Closed-walk bounds for the Γ-matrix Kitaev model on a bond-depleted square lattice, K = (3, 3, 2, 2)

Spins 3/2, each with five anticommuting Hermitian matrices Γ that square to 1, sit on an infinite square lattice with 1/6 of its bonds removed. Its 2D cell has six sites (A1, A2, B1 to B4), and A2(1,0) is A2 shifted by (1,0) cells. Each cell's ten bonds form four symmetry classes:
class 1, K₁ = 3: B1–B3, B2–B4 (making dimers)
class 2, K₂ = 3: A1–A2, A1–A2(1,0) (making chains)
class 3, K₃ = 2: A1–B1, A1–B2, A2–B3(−1,0), A2–B4 (making three-site paths)
class 4, K₄ = 2: B1–B2(0,−1), B3–B4(1,−1) (making dimers)
A site uses a different Γ for each of its bonds in H = Σ K ΓᵢΓⱼ. Bound the ground-state energy per site, e, without assuming a flux sector.

Bounds are rounded outwards (lower ones down, upper ones up), and any percentage after “over” down. Gaps come from the printed bounds.

Kitaev's mapping turns H into free Majorana fermions with conserved bond signs uᵢⱼ = −uⱼᵢ = ±1. For the best signs, e = −⟨|ε|⟩/2, averaged over the eigenvalues ε of Mᵢⱼ = iKuᵢⱼ. Row sums show |ε| ≤ 10. The moments μₙ = ⟨εⁿ⟩ count closed walks, and odd loops cancel against their reverses. Let w₁, w₂ be the mean product of iu around these loops, from −1 (π flux) to 1:
w₁: A1–A2–B4–B2, two squares a cell
w₂: A1–A2–B3(−1,0)–B4(0,−1)–B2(0,−1)–B1, two hexagons a cell
With ΣK² = 26 at A1 and 17 at B1,
  μ₂ = 20
  μ₄ = 696 + 96w₁
  μ₆ = 29450 + 8640w₁ + 576w₂
  μ₈ = 1379416 + 610944w₁ + 66048w₂ + 33792v
where −1 ≤ v ≤ 1 averages the ten further loops a cell that 8 steps can trace.

Cauchy–Schwarz gives e ≥ −√μ₂/2 ≥ −2.2361. An even polynomial that touches t = |ε| from above at 3 and 6 uses more:
  32076 + 6075t² − 108t⁴ + t⁶ − 26244t = (t − 3)²(t − 6)²(99 + 18t + t²) ≥ 0.
Averaging gives 26244⟨|ε|⟩ ≤ 107858 − 1728w₁ + 576w₂, which is at most 110162, at w₁ = −1 and w₂ = 1. So e ≥ −55081/26244 > −2.0989.

For a trial sector, take u = 1 along each bond as listed, but −1 on B2–B4 and A2–B3(−1,0), repeated in every cell. Then w₁ = −1 and w₂ = 1, and this sector has μ₄ = 600 and μ₆ = 21386. Hölder's inequality gives e ≤ −√(μ₂³/μ₄)/2 ≤ −1.8257, and polynomials under |ε| of degree 8, 12 and 60 give −2.0044, −2.0402 and −2.0675. An uncertified band sum is −2.0680.

Any even polynomial above |ε| on [0, 10] bounds e from below once every loop is given its worst flux. A linear program picks one of each degree, and Sturm's theorem checks it. The last two columns describe the uncertified optimum, and like the gap they use the loop relations.
degree | loop types | e ≥ | with loop relations | relative gap to −2.0675 | touches at t | w₁, w₂
2 | 0 | −2.2361 | −2.2361 | 8.2% | 4.5 | –
4 | 1 | −2.1798 | −2.1798 | 5.4% | 4.2, 10.0 | −1
6 | 2 | −2.0984 | −2.0984 | 1.5% | 3.0, 6.2 | −1, 1
8 | 6 | −2.0983 | −2.0937 | 1.3% | 2.9, 6.1, 10.0 | −1, 1
10 | 15 | −2.0874 | −2.0809 | 0.65% | 2.3, 4.7, 6.5 | −1, 1
12 | 41 | −2.0874 | −2.0794 | 0.58% | 2.2, 4.5, 6.5, 10.0 | −1, 1
14 | 121 | −2.0874 | −2.0739 | 0.31% | 1.8, 3.8, 5.9, 6.9 | −0.99, 1
The 6100 loop relations at degree 14 are among the linear inequalities that follow when two loops' signs fix that of a third.

The best lower bound is the table's entry for degree 14 with loop relations, from a separate polynomial that isn't printed. So −2.0739 ≤ e ≤ −2.0675. At degree 14 with the loop relations, w₁ ≥ −0.87 would force e ≥ −2.0674, so over 93% of those squares have π flux; and w₂ ≤ 0.67 would force e ≥ −2.0673, so over 83% of those hexagons have zero flux.